The C1–C3 spin correlation in aniline from density matrices under an energy cap

Aniline, C₆H₇N, is the planar ring C(NH₂)–CH–CH–CH–CH–CH, numbered 1 to 6 in that order, with N7 on C1. The ring atoms lie on a circle in the yz plane, with z pointing from its centre to C1 and numbers increasing from +z towards +y, and outside bonds are radial (120° angles within substituents). Its bonds, and their symmetric copies, are C1–C2 = 1.41, C2–C3 = 1.39, C3–C4 = 1.40, C1–N7 = 1.38, N–H = 1.01 and C–H = 1.09 Å. Ĥ is the Coulomb Hamiltonian of 8 π electrons (42 more are frozen) in 7 orbitals: π₁² π₂² π₃² π₄² of Hartree–Fock (RHF) in cc-pVDZ, and the 3 virtual π combinations closest to the STO-3G space. Its rounded integrals define a finite-basis problem, not the continuum one. Energies are in mEh, with totals counted from E(RHF) = −285.754 Eh. The Fock levels are π₁ −527 (30% on N7), π₂ −437 (40% on N7), π₃ −332 (27% each on C2 and C6), π₄ −277 (29% on C4), π₅ 250 (27% each on C3 and C5), π₆ 265 (36% on C1) and π₇ 479 (19% on C1). Percentages are uncertified weights of orbitals on atoms and, below, of vectors in excitations i → a of the RHF determinant (only the largest are listed).

ψ is the lowest of 260 ¹A₁ states (in C₂v), and A is the C1–C3 spin correlation, the scalar product of the π spins on the two atoms, averaged over its C₂v images. Operators are projected on these states. Atomic orbitals are the valence STO-3G functions, projected on the active orbitals and Löwdin-orthogonalized. Enclose ⟨A⟩ in ψ by semidefinite programs over the 365 elements of the one- and two-electron density matrices, given the electron number N, the spin S and an upper bound U on the energy. Bounds are rounded outwards. Widths are taken from the printed bounds; other table entries, intermediate steps and diagnostics use unrounded values.

On the ¹A₁ states, verified factorizations give A₋ = −0.5 ≤ A ≤ A₊ = 0.25. Every state has ⟨O†O⟩ ≥ 0 for O ~ aa (D), a†a† (Q) and a†a (G), and ⟨O†O + OO†⟩ ≥ 0 for aaa (T1) and a†aa (T2). For O ~ a†a that keep its spin and spatial symmetry, the eigenstate ψ also obeys 11 Brillouin equations ⟨[Ĥ, O]⟩ = 0 (B) and, being the lowest, stability, ⟨[O†, [Ĥ, O]]⟩ ≥ 0 (St). So ⟨A⟩ lies between the extremes of A over all density matrices that pass these tests and have ⟨Ĥ⟩ ≤ U; no gap is needed. With U = −63.51, from full CI, verified dual solutions give these intervals, whose widths are in units of 0.0396, the distance from RHF's −0.0002 to the uncertified true 0.0394:
conditions | largest block | seconds | energy ≥ | ⟨A⟩ | width
D and occupations ≤ 2 | 18 | 0.12 | −2055 | [−1.876, 1.126] | 76
DQ | 18 | 0.18 | −275 | [−0.751, 0.386] | 29
DQG | 29 | 0.32 | −75 | [−0.019, 0.078] | 2.4
DQG + B | 29 | 0.32 | −75 | [−0.017, 0.076] | 2.3
DQG + T1 + T2 | 185 | 6.6 | −63.88 | [0.031, 0.047] | 0.40
DQG + T1 + T2 + B | 185 | 6.8 | −63.88 | [0.031, 0.047] | 0.40

B removes 4.1% of the DQG width. It cannot raise the energy bound, since the relaxed set is closed under orbital rotations. T1 and T2 take the distance from that bound to U from 11.49 to 0.37, for which a square-root law predicts a width of 0.097×√(0.37/11.49) ≈ 0.017; it is 0.016. Keeping occupations between 0 and 2, DQG + B gives [−0.033, 0.081] without D, [−0.046, 0.091] without Q and [−0.731, 0.377] without G.

On states of this N and S, with the squares O†O sorted by O's spin, the DQG certificates read, with rounded multipliers, A + 0.019 ⪰ 0.00243(U − Ĥ) + squares, whose mean in ψ includes 54% from singlet G, 23% from triplet G and 10% from singlet Q; and 0.078 − A ⪰ 0.00181(U − Ĥ) + squares, whose mean in ψ includes 50% from singlet G, 23% from triplet G and 14% from singlet Q. DQG's extreme one-electron density matrices (uncertified) differ most in:
element | at the minimum | in ψ | at the maximum
π₆ | 0.078 | 0.070 | 0.135
π₄–π₆ | −0.010 | 0.027 | 0.046
π₄ | 1.935 | 1.938 | 1.888
π₃ | 1.930 | 1.929 | 1.887
The minimum has |⟨[Ĥ, O]⟩| = 14 for the rotation of π₄ into π₆, and a violated doublet T2 condition, led by a†(π₃) a(π₃) a(π₅). The maximum has |⟨[Ĥ, O]⟩| = 16 for the rotation of π₄ into π₆, and a violated doublet T2 condition, led by a†(π₅) a(π₆) a(π₄).

Looser caps give these intervals, beside the extremes over genuine states under the same cap:
cap U | all ¹A₁ states (uncertified) | DQG | DQG + B | DQG + B + St
none | – | [−0.613, A₊] | [−0.613, A₊] | [−0.612, A₊]
0 (RHF) | [−0.083, 0.126] | [−0.131, 0.140] | [−0.130, 0.134] | [−0.130, 0.134]
−59.8 (CISD) | [0.014, 0.063] | [−0.027, 0.085] | [−0.025, 0.082] | [−0.025, 0.082]
−63.51 (full CI) | [0.0381, 0.0408] | [−0.019, 0.078] | [−0.017, 0.076] | [−0.017, 0.076]

The RHF value, −0.0002, is first excluded by DQG + T1 + T2, and that proves that correlation in this space raises ⟨A⟩ by 0.031 to 0.048. ⟨A⟩ is positive, as DQG + T1 + T2 is the first to prove; RHF has it wrong.